Two-sided Dirac bounds for a quark with scalar confinement

In the continuum in three dimensions (ħ = c = 1, unit mass), the radial Dirac equations are G′ + κG/r = (1 + S + E − V)F and F′ − κF/r = (1 + S − E + V)G, with V = −0.6e^(−r)/r and S = 0.4r^(3/2). The less singular solution is taken at r = 0. Bound the lowest level above −1 for κ = −1, κ = −2 and κ = 1. Errors are relative to E.

Bounds are rounded outwards (lower ones down, upper ones up). Errors come from the printed numbers.

Eliminating F shows that Q = ∫[(G′ + κG/r)²/(1 + S + E − V) + (1 + S − E + V)G²] dr vanishes on an eigenfunction. Its denominator is positive for E > −1, as V ≤ S. Completing the square with any guess y(r) for −F/G gives Q ≥ ∫(1 + y²)(L − E)G² dr, where L = V + ((1 + S)(1 − y²) + y′ − 2κy/r)/(1 + y²). So E ≥ inf L. Since Q falls as E rises, any G with Q < 0 at a trial energy puts a level below it (Talman's minimax). Averages are taken in G². From a simple start, and with coefficients from convex optimization, each step adds the term that does best and can be rounded and proved in interval arithmetic, with near ties going to the shorter formula. A few of the others, picked by rank, are compared with it, using unrounded and uncertified optima. The tables give L at a few radii, the lower bound's error, and the time to round and prove it. Errors are measured from the middle of a validated node count's interval.

Take κ = −1.
1. With y = 0.4, L = V + (0.84(1 + S) + 0.8/r)/1.16 ≥ 1.45, tightest at r ≈ 0.71.
2. Adding r/√(25 + r²) removes 86% of the error. That gain would be 96% as large with r/(25 + r²) and 37% with r/(0.5 + r). With y = 1/3 + 0.6r/√(25 + r²), y′ + 2y/r = 2/(3r) + 0.6(75 + 2r²)/(25 + r²)^(3/2) and L ≥ 1.549, tightest at r ≈ 1.0.
3. Adding r e^(−2r) removes 85% of the error. That gain would be 88% as large with r/(0.25 + r²) and 56% with r/√(0.01 + r²). With y = 0.337 + 0.614r/√(25 + r²) − 0.074r e^(−2r), y′ + 2y/r = 0.674/r + 0.614(75 + 2r²)/(25 + r²)^(3/2) + 0.074(2r − 3)e^(−2r) and L ≥ 1.5622, tightest at r ≈ 1.2.
4. Adding e^(−0.2r) removes 66% of the error. That gain would be 88% as large with r/(0.25 + r²) and 22% with r e^(−10r). With y = −0.1 + 1.012r/√(25 + r²) − 0.055r e^(−2r) + 0.4352e^(−0.2r), y′ + 2y/r = −0.2/r + 1.012(75 + 2r²)/(25 + r²)^(3/2) + 0.055(2r − 3)e^(−2r) + 0.08704(10/r − 1)e^(−0.2r) and L ≥ 1.56371, tightest at r ≈ 0.27 and 1.0.
A node count gives 1.564490 < E < 1.564491.
step | L(0.1) | L(0.47) | L(0.91) | L(1.5) | L(2) | error | time
1 | 2.20 | 1.49 | 1.47 | 1.63 | 1.85 | 7.3% | 20 ms
2 | 1.646 | 1.576 | 1.550 | 1.560 | 1.582 | 0.99% | 90 ms
3 | 1.5776 | 1.5647 | 1.5631 | 1.5640 | 1.5717 | 0.15% | 0.2 s
4 | 1.57185 | 1.56437 | 1.56381 | 1.56489 | 1.56706 | 0.050% | 0.5 s
G = r e^(−1.6r) has ⟨V + S⟩ ≈ −0.15088 and ⟨1.6²/(2.587 + S − V)⟩ ≈ 0.73723, whose sum is below 0.587, so E ≤ 1.587 (1.4%). The Schrödinger equation gives about 1.924, rest mass included, which these bounds exclude even without the node count.

Take κ = −2.
1. With y = 0.4, L = V + (0.84(1 + S) + 1.6/r)/1.16 ≥ 2.08, tightest at r ≈ 1.4.
2. Adding r/√(25 + r²) removes 93% of the error. That gain would be 99% as large with r/(25 + r²). With y = 0.17 + 0.765r/√(25 + r²), y′ + 4y/r = 0.68/r + 0.765(125 + 4r²)/(25 + r²)^(3/2) and L ≥ 2.2055, tightest at r ≈ 1.3.
3. Adding r e^(−2r) removes 91% of the error. That gain would be 87% as large with r/(0.25 + r²). With y = 0.1865 + 0.7404r/√(25 + r²) − 0.128r e^(−2r), y′ + 4y/r = 0.746/r + 0.7404(125 + 4r²)/(25 + r²)^(3/2) + 0.128(2r − 5)e^(−2r) and L ≥ 2.21427, tightest at r ≈ 1.7.
A node count gives 2.215136 < E < 2.215137.
step | L(0.5) | L(0.96) | L(1.5) | L(2) | L(3) | error | time
1 | 2.86 | 2.19 | 2.09 | 2.19 | 2.68 | 6.1% | 20 ms
2 | 2.2818 | 2.2131 | 2.2070 | 2.2165 | 2.2278 | 0.44% | 0.1 s
3 | 2.22334 | 2.21461 | 2.21436 | 2.21462 | 2.21643 | 0.039% | 0.3 s
G = r² e^(−1.7r) has ⟨V + S⟩ ≈ 0.58350 and ⟨1.7²/(3.274 + S − V)⟩ ≈ 0.69045, whose sum is below 1.274, so E ≤ 2.274 (2.7%). G = r² e^(−3.67√(r² + 9)) has ⟨V + S⟩ ≈ 0.591742 and ⟨(3.67r/√(9 + r²))²/(3.2174 + S − V)⟩ ≈ 0.625633, whose sum is below 1.2174, so E ≤ 2.2174 (0.10%).

Take κ = 1.
1. With y = −0.4, L = V + (0.84(1 + S) + 0.8/r)/1.16 ≥ 1.45, tightest at r ≈ 0.71.
2. Adding 1/(0.5 + r) removes 96% of the error. That gain would be 96% as large with e^(−r). With y = 0.84 − 1.83/(0.5 + r), y′ − 2y/r = −1.68/r + 7.32(1 + 3r)/(r(1 + 2r)²) and L ≥ 2.179, tightest at r ≈ 0.25 and 1.4.
3. Adding r e^(−r) removes 84% of the error. That gain would be 99.8% as large with e^(−2r). With y = 0.94 − 1.834/(0.5 + r) − 0.261r e^(−r), y′ − 2y/r = −1.88/r + 7.336(1 + 3r)/(r(1 + 2r)²) + 0.261(1 + r)e^(−r) and L ≥ 2.202, tightest at r ≈ 0.64 and 1.7.
A node count gives 2.20640 < E < 2.20641.
step | L(0.2) | L(0.65) | L(1.2) | L(1.8) | L(3) | error | time
1 | 1.74 | 1.46 | 1.53 | 1.75 | 2.45 | 34% | 20 ms
2 | 2.185 | 2.217 | 2.187 | 2.199 | 2.449 | 1.2% | 0.1 s
3 | 2.2721 | 2.2024 | 2.2032 | 2.2021 | 2.2360 | 0.20% | 0.2 s
G = r² e^(−1.9r) has ⟨V + S⟩ ≈ 0.42383 and ⟨(3/r − 1.9)²/(3.237 + S − V)⟩ ≈ 0.81288, whose sum is below 1.237, so E ≤ 2.237 (1.4%). G = r² e^(−2.39√(r² + 1.44)) has ⟨V + S⟩ ≈ 0.50083 and ⟨(3/r − 2.39r/√(1.44 + r²))²/(3.23 + S − V)⟩ ≈ 0.72868, whose sum is below 1.23, so E ≤ 2.23 (1.1%).

Without the node counts, the best bounds above put E(−2) − E(−1) between 0.627 and 0.654, and E(1) − E(−2) between −0.016 and 0.016, which leaves the sign of this spin–orbit splitting open.